Frustration among 13 commuting Pauli strings on six qubits

Each site has a spin ½ with Pauli matrices X, Y, Z, and a string is a product of these. Using the relations among its commuting terms, find the lowest eigenvalue E₀ of
  (a) H = −Y₁Z₂ − 2Z₃X₄ − 3Y₅X₆ + 3Z₁Y₂Z₃ − 2Z₁Y₂X₄ − 2Z₃X₅Y₆ + Z₃Z₅Z₆ − X₄X₅Y₆ − 2Z₁Y₂X₅Y₆ − 2Z₁Y₂Z₅Z₆ − X₁X₂Z₅Z₆ − 3Z₃X₄Y₅X₆ − Z₂X₃Z₄X₅Z₆
  (b) H = −Z₁Z₂ − Z₃X₄ − Y₅X₆ + Y₁X₂Z₃ − X₁Y₂Z₃ − X₁Y₂X₄ − Z₃X₅Y₆ + Z₃Z₅Z₆ − X₄X₅Y₆ − Z₁Z₂Z₃X₄ − X₁Y₂Z₅Z₆ + Z₁X₃Z₄X₆ − Z₂Y₃Y₄Y₅
  (c) H = −2X₁X₂ − 3Z₃X₄ − 5X₅X₆ + 2Z₁Z₂Z₃ − 2Y₁Y₂Z₃ + 5Z₁Z₂X₄ − 2Z₃Z₅Y₆ − 5X₄Y₅Z₆ + 4Y₁Y₂Y₅Z₆ + 4X₁X₃Z₄X₅ − 4X₂X₃Z₄X₅ − 5X₂Y₃Y₄X₆ − 5Z₃X₄X₅X₆
  (d) H = X₁X₂ + Z₃X₄ − Y₅Y₆ − 2Y₁Y₂Z₃ − 2Z₁Z₂Z₃ + 2Y₁Y₂X₄ − 2Z₁Z₂X₄ − 2Z₃Z₅Z₆ − 2Z₃X₅X₆ − 2X₄Z₅Z₆ + Y₁Y₂X₅X₆ + 2X₁Y₃Y₄Y₆ − 2X₁X₃Z₄Y₆

(a) Give each string the sign that H favours: g₁ = Y₁Z₂, g₂ = Z₃X₄, g₃ = Y₅X₆, g₄ = −Z₁Y₂Z₃, g₅ = Z₁Y₂X₄, g₆ = Z₃X₅Y₆, g₇ = −Z₃Z₅Z₆, g₈ = X₄X₅Y₆, g₉ = Z₁Y₂X₅Y₆, g₁₀ = Z₁Y₂Z₅Z₆, g₁₁ = X₁X₂Z₅Z₆, g₁₂ = Z₃X₄Y₅X₆, g₁₃ = Z₂X₃Z₄X₅Z₆. With the projectors uₖ = (1 − gₖ)/2,
  H = −24 + 2u₁ + 4u₂ + 6u₃ + 6u₄ + 4u₅ + 4u₆ + 2u₇ + 2u₈ + 4u₉ + 4u₁₀ + 2u₁₁ + 6u₁₂ + 2u₁₃.

Where a product is −1, at least one factor is −1. Among the frustrated products are
  g₂g₄g₅ = (−Z₁Y₂X₄)(Z₁Y₂X₄) = −1, so u₂ + u₄ + u₅ ≥ 1
  g₄g₆g₉ = (−Z₁Y₂X₅Y₆)(Z₁Y₂X₅Y₆) = −1, so u₄ + u₆ + u₉ ≥ 1
  g₇g₈g₁₂ = (−Z₃X₄Y₅X₆)(Z₃X₄Y₅X₆) = −1, so u₇ + u₈ + u₁₂ ≥ 1
With weights 4, 2 and 2 they add up to 4u₂ + 6u₄ + 4u₅ + 2u₆ + 2u₇ + 2u₈ + 2u₉ + 2u₁₂ ≥ 8. No coefficient exceeds H's, so E₀ ≥ −24 + 8 = −16.

The strings g₁, g₂, g₃, g₄, g₆ and g₁₃ are independent, so some state has g₁ = g₂ = g₃ = g₆ = g₁₃ = 1, g₄ = −1. In it
  g₅ = −g₂g₄ = 1
  g₇ = −g₃g₆ = −1
  g₈ = g₂g₆ = 1
  g₉ = −g₄g₆ = 1
  g₁₀ = −g₃g₄g₆ = 1
  g₁₁ = −g₁g₃g₄g₆ = 1
  g₁₂ = g₂g₃ = 1
It pays for g₄ and g₇, and has energy −24 + 6 + 2 = −16. The bounds meet, so E₀ = −16.

(b) Let g₁ = Z₁Z₂, g₂ = Z₃X₄, g₃ = Y₅X₆, g₄ = −Y₁X₂Z₃, g₅ = X₁Y₂Z₃, g₆ = X₁Y₂X₄, g₇ = Z₃X₅Y₆, g₈ = −Z₃Z₅Z₆, g₉ = X₄X₅Y₆, g₁₀ = Z₁Z₂Z₃X₄, g₁₁ = X₁Y₂Z₅Z₆, g₁₂ = −Z₁X₃Z₄X₆, g₁₃ = Z₂Y₃Y₄Y₅. Then
  H = −13 + 2u₁ + 2u₂ + 2u₃ + 2u₄ + 2u₅ + 2u₆ + 2u₇ + 2u₈ + 2u₉ + 2u₁₀ + 2u₁₁ + 2u₁₂ + 2u₁₃.

Among the frustrated products are
  g₄g₆g₁₀ = (−Z₁Z₂Z₃X₄)(Z₁Z₂Z₃X₄) = −1, so u₄ + u₆ + u₁₀ ≥ 1
  g₅g₈g₁₁ = (−X₁Y₂Z₅Z₆)(X₁Y₂Z₅Z₆) = −1, so u₅ + u₈ + u₁₁ ≥ 1
  g₁g₂g₃g₁₂g₁₃ = (Z₁Z₂Z₃X₄)(Y₅X₆)(−Z₁X₃Z₄X₆)(Z₂Y₃Y₄Y₅) = (Z₁Z₂Z₃X₄Y₅X₆)(−Z₁X₃Z₄X₆)(Z₂Y₃Y₄Y₅) = (−Z₂Y₃Y₄Y₅)(Z₂Y₃Y₄Y₅) = −1, so u₁ + u₂ + u₃ + u₁₂ + u₁₃ ≥ 1
With weights 2, 2 and 2 they add up to 2u₁ + 2u₂ + 2u₃ + 2u₄ + 2u₅ + 2u₆ + 2u₈ + 2u₁₀ + 2u₁₁ + 2u₁₂ + 2u₁₃ ≥ 6, so E₀ ≥ −13 + 6 = −7.

The strings g₁, g₂, g₃, g₄, g₇ and g₁₂ are independent, so some state has g₁ = g₂ = g₃ = g₇ = g₁₂ = 1, g₄ = −1. In it
  g₅ = −g₁g₄ = 1
  g₆ = −g₁g₂g₄ = 1
  g₈ = −g₃g₇ = −1
  g₉ = g₂g₇ = 1
  g₁₀ = g₁g₂ = 1
  g₁₁ = −g₁g₃g₄g₇ = 1
  g₁₃ = −g₁g₂g₃g₁₂ = −1
It pays for g₄, g₈ and g₁₃, and has energy −13 + 2 + 2 + 2 = −7. The bounds meet, so E₀ = −7.

(c) Let g₁ = X₁X₂, g₂ = Z₃X₄, g₃ = X₅X₆, g₄ = −Z₁Z₂Z₃, g₅ = Y₁Y₂Z₃, g₆ = −Z₁Z₂X₄, g₇ = Z₃Z₅Y₆, g₈ = X₄Y₅Z₆, g₉ = −Y₁Y₂Y₅Z₆, g₁₀ = −X₁X₃Z₄X₅, g₁₁ = X₂X₃Z₄X₅, g₁₂ = X₂Y₃Y₄X₆, g₁₃ = Z₃X₄X₅X₆. Then
  H = −48 + 4u₁ + 6u₂ + 10u₃ + 4u₄ + 4u₅ + 10u₆ + 4u₇ + 10u₈ + 8u₉ + 8u₁₀ + 8u₁₁ + 10u₁₂ + 10u₁₃.

Among the frustrated products are
  g₁g₁₀g₁₁ = (−X₂X₃Z₄X₅)(X₂X₃Z₄X₅) = −1, so u₁ + u₁₀ + u₁₁ ≥ 1
  g₂g₅g₈g₉ = (Y₁Y₂X₄)(X₄Y₅Z₆)(−Y₁Y₂Y₅Z₆) = (Y₁Y₂Y₅Z₆)(−Y₁Y₂Y₅Z₆) = −1, so u₂ + u₅ + u₈ + u₉ ≥ 1
With weights 4 and 4 they add up to 4u₁ + 4u₂ + 4u₅ + 4u₈ + 4u₉ + 4u₁₀ + 4u₁₁ ≥ 8, so E₀ ≥ −48 + 8 = −40.

The strings g₁, g₂, g₃, g₄, g₇ and g₁₀ are independent, so some state has g₁ = −1, g₂ = g₃ = g₄ = g₇ = g₁₀ = 1. In it
  g₅ = g₁g₄ = −1
  g₆ = g₂g₄ = 1
  g₈ = g₂g₃g₇ = 1
  g₉ = −g₁g₃g₄g₇ = 1
  g₁₁ = −g₁g₁₀ = 1
  g₁₂ = −g₁g₂g₃g₁₀ = 1
  g₁₃ = g₂g₃ = 1
It pays for g₁ and g₅, and has energy −48 + 4 + 4 = −40. The bounds meet, so E₀ = −40.

(d) Let g₁ = −X₁X₂, g₂ = −Z₃X₄, g₃ = Y₅Y₆, g₄ = Y₁Y₂Z₃, g₅ = Z₁Z₂Z₃, g₆ = −Y₁Y₂X₄, g₇ = Z₁Z₂X₄, g₈ = Z₃Z₅Z₆, g₉ = Z₃X₅X₆, g₁₀ = X₄Z₅Z₆, g₁₁ = −Y₁Y₂X₅X₆, g₁₂ = −X₁Y₃Y₄Y₆, g₁₃ = X₁X₃Z₄Y₆. Then
  H = −22 + 2u₁ + 2u₂ + 2u₃ + 4u₄ + 4u₅ + 4u₆ + 4u₇ + 4u₈ + 4u₉ + 4u₁₀ + 2u₁₁ + 4u₁₂ + 4u₁₃.

Among the frustrated products are
  g₁g₆g₇ = (−Z₁Z₂X₄)(Z₁Z₂X₄) = −1, so u₁ + u₆ + u₇ ≥ 1
  g₂g₈g₁₀ = (−X₄Z₅Z₆)(X₄Z₅Z₆) = −1, so u₂ + u₈ + u₁₀ ≥ 1
  g₃g₈g₉ = (−Z₃X₅X₆)(Z₃X₅X₆) = −1, so u₃ + u₈ + u₉ ≥ 1
  g₄g₉g₁₁ = (Y₁Y₂X₅X₆)(−Y₁Y₂X₅X₆) = −1, so u₄ + u₉ + u₁₁ ≥ 1
  g₄g₅g₆g₇ = (−X₁X₂)(−Y₁Y₂X₄)(Z₁Z₂X₄) = (−Z₁Z₂X₄)(Z₁Z₂X₄) = −1, so u₄ + u₅ + u₆ + u₇ ≥ 1
With weights 2, 2, 2, 2 and 2 they add up to 2u₁ + 2u₂ + 2u₃ + 4u₄ + 2u₅ + 4u₆ + 4u₇ + 4u₈ + 4u₉ + 2u₁₀ + 2u₁₁ ≥ 10, so E₀ ≥ −22 + 10 = −12.

The strings g₁, g₂, g₃, g₄, g₈ and g₁₂ are independent, so some state has g₁ = g₂ = g₃ = g₄ = g₁₂ = 1, g₈ = −1. In it
  g₅ = g₁g₄ = 1
  g₆ = g₂g₄ = 1
  g₇ = −g₁g₂g₄ = −1
  g₉ = −g₃g₈ = 1
  g₁₀ = −g₂g₈ = 1
  g₁₁ = g₃g₄g₈ = −1
  g₁₃ = g₂g₁₂ = 1
It pays for g₇, g₈ and g₁₁, and has energy −22 + 4 + 4 + 2 = −12. The bounds meet, so E₀ = −12.